A lower bound worked in full for dioxirane (CH₂O₂) with C–H at 2.2 Å, (4e, 4o)

The model geometry is C2v, with these bond lengths in Å: each C–O 1.37; O1–O2 1.47; each C–H 1.09. Angle: H1–C–O1 117°. Dihedral: H1–C–O1–O2 about −109°. From there C–H1 and C–H2 are set to 2.2 Å, the pieces moving rigidly. H is the Coulomb Hamiltonian of 4 electrons in the 4 natural orbitals of a ¹A₁ CASSCF/def2-SVP solution, with 10 inner orbitals (5 a₁, 1 a₂, 3 b₁, 1 b₂) kept full.

Orbitals (C2v labels; main atomic weights):
1 (a₁): on C; C 2s 50%, C 2p 34%
2 (b₂): σ(C–H); H 1s 84%, C 2p 13%
3 (a₁): σ*(C–H); H 1s 87%, C 2s 8%
4 (b₂): σ*(C–H); C 2p 74%, H 1s 15%

With E_pq = Σ_σ a†_pσ a_qσ, and leaving out the constant energy of the nuclei and inner orbitals, H = Σ h_pq E_pq + ½ Σ (pq|rs)(E_pq E_rs − δ_qr E_ps). The integrals below, rounded to whole millihartrees (mEh), define this finite model, whose lower bounds say nothing about the continuum. Those not related to them by permutation symmetry are zero.
h₁₁ = −1682, h₂₂ = −1229, h₃₃ = −1175, h₄₄ = −1298, h₁₃ = −125, h₂₄ = 127
(11|11) = 552, (22|22) = 354, (33|33) = 373, (44|44) = 540, (11|22) = 301, (11|33) = 314, (11|44) = 502, (22|33) = 361, (22|44) = 301, (33|44) = 308
(12|12) = 48, (13|13) = 62, (14|14) = 74, (23|23) = 184, (24|24) = 60, (34|34) = 55
(11|13) = 111, (11|24) = −82, (12|14) = −29, (12|23) = −75, (12|34) = −48, (13|22) = −25, (13|24) = −52, (13|33) = −20, (13|44) = 94, (14|23) = −10, (14|34) = 25, (22|24) = 34, (23|34) = 87, (24|33) = 38, (24|44) = −92

Enclose its lowest singlet energy E by a trial state and a certificate short enough to check.

Energy bounds are rounded outwards (lower ones down, upper ones up), and floors on eigenvalues and the certificate's constant are rounded down. Gaps come from the printed energies.

The determinant Φ with occupations |2200⟩ has E₀ = 2h₁₁ + 2h₂₂ + (11|11) + (22|22) + 4(11|22) − 2(12|12) = −3808. These orthogonal functions have its spin:
E₃₂²Φ/2, with coupling to Φ (23|23) = 184, lies −2h₂₂ + 2h₃₃ − (22|22) + (33|33) − 4(11|22) + 4(11|33) + 2(12|12) − 2(13|13) = 151 above it
E₃₁E₄₂Φ, with squared norm 4 and coupling to Φ 4(13|24) − 2(14|23) = −188
E₄₁²Φ/2, with coupling to Φ (14|14) = 74
E₃₁²E₄₂²Φ/4, with coupling to Φ 0
On Φ and these, H − E₀ has the lower triangle [0; 184, 151; −188, 116, 1810; 74, 0, 116, 732; 0, 74, −188, 184, 897]. The coefficients 1, −0.67, 0.12, −0.12, 0.09 give E ≤ −3808 − 236.7388/1.529 ≤ −3962.83. Full CI, which is numerically exact, gives E ≤ −3973.496, so the correlation energy E₀ − E is 165.496 mEh.

On 4 electrons, H is a sum over pairs of K = (h + h′)/3 + v, where h and h′ act on the pair's two electrons and v is their repulsion. A singlet has on average 3 singlet and 3 triplet pairs. Each costs at least K's lowest eigenvalue for its spin (the D condition). The normalized pair 11 has 2×(−1682)/3 + 552 = −569.3, and 12 has (−1682 − 1229)/3 + 301 ± 48. Here are K's blocks, as rounded lower triangles, each with a floor on its eigenvalues that was proved by exact elimination.
Singlet 11, 13, 22, 24, 33, 44: [−569.3; 98.1, −576.3; 48.0, −106.1, −465.3; −41.0, −58.0, 108.0, −481.3; 62.0, −87.2, 184.0, 123.0, −410.3; 74.0, 35.4, 60.0, −70.2, 55.0, −325.3] ≥ −730.3
Singlet 12, 14, 23, 34: [−621.3; −68.7, −417.3; −141.7, −100.0, −256.3; −62.0, 77.3, 167.3, −461.3] ≥ −710.1
Triplet 12, 14, 23, 34: [−717.3; −10.7, −565.3; −8.3, 4.0, −624.3; −42.0, 27.3, 6.7, −571.3] ≥ −729.0
Triplet 13, 24: [−700.3; −38.0, −601.3] ≥ −713.3
So E ≥ −3×730.3 − 3×729.0 = −4377.9, a gap of 244% of the correlation energy.

Holes give the Q condition. The full shell has the Fock elements F₁₁ = −1682 + 552 + 2×301 − 48 + 2×314 − 62 + 2×502 − 74 = 920, F₂₂ = −1229 + 354 + 2×301 − 48 + 2×361 − 184 + 2×301 − 60 = 759, F₃₃ = −1175 + 373 + 2×314 − 62 + 2×361 − 184 + 2×308 − 55 = 863, F₄₄ = −1298 + 540 + 2×502 − 74 + 2×301 − 60 + 2×308 − 55 = 1275, F₁₃ = 154 and F₂₄ = −77, and the energy tr(h + F) = −1567. Its 4 holes have −F for h and the same repulsion, and form 3 singlet and 3 triplet pairs.
Singlet 11, 13, 22, 24, 33, 44: [−61.3; 84.4, −218.3; 48.0, −106.1, −152.0; −41.0, −58.0, 84.4, −317.0; 62.0, −100.9, 184.0, 123.0, −202.3; 74.0, 35.4, 60.0, −93.8, 55.0, −310.0] ≥ −475.7
Singlet 12, 14, 23, 34: [−210.7; −85.3, −155.7; −151.3, −100.0, 4.3; −62.0, 67.7, 150.7, −349.7] ≥ −446.6
Triplet 12, 14, 23, 34: [−306.7; −27.3, −303.7; 1.3, 4.0, −363.7; −42.0, 17.7, 23.3, −459.7] ≥ −475.8
Triplet 13, 24: [−342.3; −38.0, −437.0] ≥ −450.4
So E ≥ −1567 − 3×475.7 − 3×475.8 = −4421.5, a gap of 271%.

Subtracting squares first does better. Let γ_pq = ⟨E_pq⟩ and Γ_pq,rs = Σ_στ ⟨a†_pσ a†_qτ a_sτ a_rσ⟩ = Γ_qp,sr = Γ_rs,pq in a real state, so that ⟨H⟩ = Σ h_pq γ_pq + ½ Σ (pr|qs) Γ_pq,rs. ‖B‖² is ⟨B†B⟩ summed over any spin components, and P†_pq = a†_p↑a†_q↓ + a†_q↑a†_p↓ (one term if p = q).
s₁ = ‖P†₁₁ + 0.62P†₂₂ + 0.45P†₃₃ + 0.23P†₄₄‖² = 1.6398 − γ₁₁ − 0.3844γ₂₂ − 0.2025γ₃₃ − 0.0529γ₄₄ + 0.5Γ₁₁,₁₁ + 0.1922Γ₂₂,₂₂ + 0.10125Γ₃₃,₃₃ + 0.02645Γ₄₄,₄₄ + 0.62Γ₁₁,₂₂ + 0.45Γ₁₁,₃₃ + 0.23Γ₁₁,₄₄ + 0.279Γ₂₂,₃₃ + 0.1426Γ₂₂,₄₄ + 0.1035Γ₃₃,₄₄
s₂ = ‖P†₂₃ − 0.99P†₁₂ + 0.19P†₃₄‖² = 4.0324 − 0.9801γ₁₁ − 1.9801γ₂₂ − 1.0361γ₃₃ − 0.0361γ₄₄ + 1.98γ₁₃ − 0.38γ₂₄ + 0.9801Γ₁₂,₁₂ + 0.9801Γ₁₂,₂₁ + Γ₂₃,₂₃ + Γ₂₃,₃₂ + 0.0361Γ₃₄,₃₄ + 0.0361Γ₃₄,₄₃ − 1.98Γ₁₂,₂₃ − 1.98Γ₁₂,₃₂ − 0.3762Γ₁₂,₃₄ − 0.3762Γ₁₂,₄₃ + 0.38Γ₂₃,₃₄ + 0.38Γ₂₃,₄₃
s₃ = ‖P†₁₁ + 0.45P†₁₃ + 0.21P†₄₄ − 0.13P†₂₄‖² = 1.4829 − 1.2025γ₁₁ − 0.0169γ₂₂ − 0.2025γ₃₃ − 0.061γ₄₄ − 0.9γ₁₃ + 0.0546γ₂₄ + 0.5Γ₁₁,₁₁ + 0.2025Γ₁₃,₁₃ + 0.2025Γ₁₃,₃₁ + 0.0169Γ₂₄,₂₄ + 0.0169Γ₂₄,₄₂ + 0.02205Γ₄₄,₄₄ + 0.9Γ₁₁,₁₃ − 0.26Γ₁₁,₂₄ + 0.21Γ₁₁,₄₄ − 0.117Γ₁₃,₂₄ − 0.117Γ₁₃,₄₂ + 0.189Γ₁₃,₄₄ − 0.0546Γ₂₄,₄₄
s₄ = ‖E₁₄ + 0.72E₂₃ + 0.56E₃₂ − 0.34E₂₁‖² = 0.1156γ₁₁ + 0.3136γ₂₂ + 0.5184γ₃₃ + γ₄₄ − 0.4896γ₁₃ + 0.1156Γ₁₂,₂₁ + Γ₁₄,₄₁ + 0.832Γ₂₃,₃₂ − 0.68Γ₁₁,₂₄ − 0.4896Γ₁₂,₂₃ + 1.12Γ₁₂,₄₃ − 0.3808Γ₁₃,₂₂ + 1.44Γ₁₃,₄₂ + 0.8064Γ₂₂,₃₃
s₅ = ‖−0.54E₄₄ − 0.49E₁₁ − 0.3E₁₃ + 1‖² = 1 − 0.7399γ₁₁ + 0.09γ₃₃ − 0.7884γ₄₄ − 0.306γ₁₃ + 0.2401Γ₁₁,₁₁ + 0.09Γ₁₃,₃₁ + 0.5292Γ₁₄,₁₄ + 0.2916Γ₄₄,₄₄ + 0.294Γ₁₁,₁₃ + 0.324Γ₁₄,₃₄
s₆ = ‖P†₂₂ − 0.55P†₁₃ + 0.49P†₃₃ + 0.32P†₂₄‖² = 2.0499 − 0.3025γ₁₁ − 1.1024γ₂₂ − 0.5426γ₃₃ − 0.1024γ₄₄ + 0.539γ₁₃ − 0.64γ₂₄ + 0.3025Γ₁₃,₁₃ + 0.3025Γ₁₃,₃₁ + 0.5Γ₂₂,₂₂ + 0.1024Γ₂₄,₂₄ + 0.1024Γ₂₄,₄₂ + 0.12005Γ₃₃,₃₃ − 1.1Γ₁₃,₂₂ − 0.352Γ₁₃,₂₄ − 0.539Γ₁₃,₃₃ − 0.352Γ₁₃,₄₂ + 0.64Γ₂₂,₂₄ + 0.49Γ₂₂,₃₃ + 0.3136Γ₂₄,₃₃
s₇ = ‖E₂₄ − 0.95E₁₃ + 0.47E₄₂ − 0.47E₃₁‖² = 0.2209γ₁₁ + 0.2209γ₂₂ + 0.9025γ₃₃ + γ₄₄ + 1.1234Γ₁₃,₃₁ + 1.2209Γ₂₄,₄₂ + 0.893Γ₁₁,₃₃ − 1.833Γ₁₂,₃₄ − 2.3418Γ₁₄,₃₂ + 0.94Γ₂₂,₄₄
s₈ = ‖E₁₂ − 0.92E₃₄ − 0.45E₃₂ − 0.38E₂₃‖² = 1.2025γ₂₂ + 0.1444γ₃₃ + 0.8464γ₄₄ + 0.828γ₂₄ + Γ₁₂,₂₁ + 0.3469Γ₂₃,₃₂ + 0.8464Γ₃₄,₄₃ − 0.9Γ₁₂,₂₃ − 0.76Γ₁₃,₂₂ − 1.84Γ₁₄,₂₃ + 0.342Γ₂₂,₃₃ + 0.828Γ₂₃,₃₄ + 0.6992Γ₂₄,₃₃
s₉ = ‖E₂₄ + 0.85E₂₂ − 0.83E₁₁ + 0.48E₃₃‖² = 0.6889γ₁₁ + 0.7225γ₂₂ + 0.2304γ₃₃ + γ₄₄ + 1.7γ₂₄ + 0.6889Γ₁₁,₁₁ − 1.411Γ₁₂,₁₂ − 0.7968Γ₁₃,₁₃ + 0.7225Γ₂₂,₂₂ + 0.816Γ₂₃,₂₃ + Γ₂₄,₄₂ + 0.2304Γ₃₃,₃₃ − 1.66Γ₁₂,₁₄ + 1.7Γ₂₂,₂₄ + 0.96Γ₂₃,₄₃

In ⟨H⟩ − 43s₁ − 42.4s₂ − 111.1s₃ − 44s₄ − 195.2s₅ − 79s₆ − 18s₇ − 16s₈ − 2s₉, these coefficients change:
constant: −1.6398×43 − 4.0324×42.4 − 1.4829×111.1 − 195.2 − 2.0499×79 ≥ −763.38
γ₁₁: −1682 + 43 + 0.9801×42.4 + 1.2025×111.1 − 0.1156×44 + 0.7399×195.2 + 0.3025×79 − 0.2209×18 − 0.6889×2 ≈ −1305.96
γ₂₂: −1229 + 0.3844×43 + 1.9801×42.4 + 0.0169×111.1 − 0.3136×44 + 1.1024×79 − 0.2209×18 − 1.2025×16 − 0.7225×2 ≈ −1078.01
γ₃₃: −1175 + 0.2025×43 + 1.0361×42.4 + 0.2025×111.1 − 0.5184×44 − 0.09×195.2 + 0.5426×79 − 0.9025×18 − 0.1444×16 − 0.2304×2 ≈ −1116.39
γ₄₄: −1298 + 0.0529×43 + 0.0361×42.4 + 0.061×111.1 − 44 + 0.7884×195.2 + 0.1024×79 − 18 − 0.8464×16 − 2 ≈ −1202.97
γ₁₃: −250 − 1.98×42.4 + 0.9×111.1 + 0.4896×44 + 0.306×195.2 − 0.539×79 ≈ −195.27
γ₂₄: 254 + 0.38×42.4 − 0.0546×111.1 + 0.64×79 − 0.828×16 − 1.7×2 ≈ 297.96
Γ₁₁,₁₁: 276 − 0.5×43 − 0.5×111.1 − 0.2401×195.2 − 0.6889×2 ≈ 150.7
Γ₁₂,₁₂: 301 − 0.9801×42.4 + 1.411×2 ≈ 262.27
Γ₁₂,₂₁: 48 − 0.9801×42.4 − 0.1156×44 − 16 ≈ −14.64
Γ₁₃,₁₃: 314 − 0.2025×111.1 − 0.3025×79 + 0.7968×2 ≈ 269.2
Γ₁₃,₃₁: 62 − 0.2025×111.1 − 0.09×195.2 − 0.3025×79 − 1.1234×18 ≈ −22.18
Γ₁₄,₁₄: 502 − 0.5292×195.2 ≈ 398.7
Γ₁₄,₄₁: 74 − 44 = 30
Γ₂₂,₂₂: 177 − 0.1922×43 − 0.5×79 − 0.7225×2 ≈ 127.79
Γ₂₃,₂₃: 361 − 42.4 − 0.816×2 ≈ 316.97
Γ₂₃,₃₂: 184 − 42.4 − 0.832×44 − 0.3469×16 ≈ 99.44
Γ₂₄,₂₄: 301 − 0.0169×111.1 − 0.1024×79 ≈ 291.03
Γ₂₄,₄₂: 60 − 0.0169×111.1 − 0.1024×79 − 1.2209×18 − 2 ≈ 26.06
Γ₃₃,₃₃: 186.5 − 0.10125×43 − 0.12005×79 − 0.2304×2 ≈ 172.2
Γ₃₄,₃₄: 308 − 0.0361×42.4 ≈ 306.47
Γ₃₄,₄₃: 55 − 0.0361×42.4 − 0.8464×16 ≈ 39.93
Γ₄₄,₄₄: 270 − 0.02645×43 − 0.02205×111.1 − 0.2916×195.2 ≈ 209.49
Γ₁₁,₁₃: 222 − 0.9×111.1 − 0.294×195.2 ≈ 64.62
Γ₁₁,₂₂: 48 − 0.62×43 = 21.34
Γ₁₁,₂₄: −58 + 0.26×111.1 + 0.68×44 ≈ 0.81
Γ₁₁,₃₃: 62 − 0.45×43 − 0.893×18 ≈ 26.58
Γ₁₁,₄₄: 74 − 0.23×43 − 0.21×111.1 ≈ 40.78
Γ₁₂,₁₄: −164 + 1.66×2 = −160.68
Γ₁₂,₂₃: −150 + 1.98×42.4 + 0.4896×44 + 0.9×16 ≈ −30.11
Γ₁₂,₃₂: −50 + 1.98×42.4 ≈ 33.95
Γ₁₂,₃₄: −104 + 0.3762×42.4 + 1.833×18 ≈ −55.06
Γ₁₂,₄₃: −20 + 0.3762×42.4 − 1.12×44 ≈ −53.33
Γ₁₃,₂₂: −150 + 0.3808×44 + 1.1×79 + 0.76×16 ≈ −34.18
Γ₁₃,₂₄: −96 + 0.117×111.1 + 0.352×79 ≈ −55.19
Γ₁₃,₃₃: −40 + 0.539×79 ≈ 2.58
Γ₁₃,₄₂: −20 + 0.117×111.1 − 1.44×44 + 0.352×79 ≈ −42.55
Γ₁₃,₄₄: 50 − 0.189×111.1 ≈ 29
Γ₁₄,₂₃: −96 + 1.84×16 = −66.56
Γ₁₄,₃₂: −104 + 2.3418×18 ≈ −61.85
Γ₁₄,₃₄: 188 − 0.324×195.2 ≈ 124.76
Γ₂₂,₂₄: 68 − 0.64×79 − 1.7×2 = 14.04
Γ₂₂,₃₃: 184 − 0.279×43 − 0.8064×44 − 0.49×79 − 0.342×16 ≈ 92.34
Γ₂₂,₄₄: 60 − 0.1426×43 − 0.94×18 ≈ 36.95
Γ₂₃,₃₄: 174 − 0.38×42.4 − 0.828×16 = 144.64
Γ₂₃,₄₃: 76 − 0.38×42.4 − 0.96×2 ≈ 57.97
Γ₂₄,₃₃: 174 − 0.3136×79 − 0.6992×16 ≈ 138.04
Γ₂₄,₄₄: −184 + 0.0546×111.1 ≈ −177.93
Γ₃₃,₄₄: 55 − 0.1035×43 ≈ 50.55
Sharing each, unrounded, among its equal moments gives new integrals, and a new K.
Singlet 11, 13, 22, 24, 33, 44: [−569.23; −0.33, −560.44; 21.34, −24.17, −463.09; 0.57, −48.87, 80.16, −443.24; 26.58, −44.20, 92.34, 97.61, −399.86; 40.78, 20.51, 36.95, −55.59, 50.55, −383.00] ≥ −579.81
Singlet 12, 14, 23, 34: [−547.03; −59.68, −407.61; −30.62, −64.20, −315.06; −54.19, 54.83, 150.96, −426.73] ≥ −579.78
Triplet 12, 14, 23, 34: [−517.75; −1.68, −467.61; 0.52, −2.36, −513.94; −0.86, 4.83, −6.32, −506.58] ≥ −517.86
Triplet 13, 24: [−516.07; −6.32, −495.35] ≥ −517.85
So E ≥ −763.38 − 3×579.81 − 3×517.86 = −4056.39, a gap of 50%, and with the short trial state −4056.39 ≤ E ≤ −3962.83.

What each square buys, with the weights optimized afresh each time:
square | E ≥ with those up to it | E ≥ with all but it
s₁ | −4306 | −4069.3
s₂ | −4246 | −4117.5
s₃ | −4171.8 | −4113.0
s₄ | −4141.6 | −4109.2
s₅ | −4117.7 | −4106.8
s₆ | −4090.4 | −4092.5
s₇ | −4070.6 | −4085.1
s₈ | −4057.6 | −4067.8
s₉ | −4056.1 | −4057.6

A semidefinite program over all squares of aa, a†a† and a†a (DQG) certifies −3975.197 (a gap of 1.0%, in 0.03 s). Adding T1 and T2′, the sums of two squares of cubic operators whose three-electron terms cancel, gives −3973.498 (within 0.002 mEh).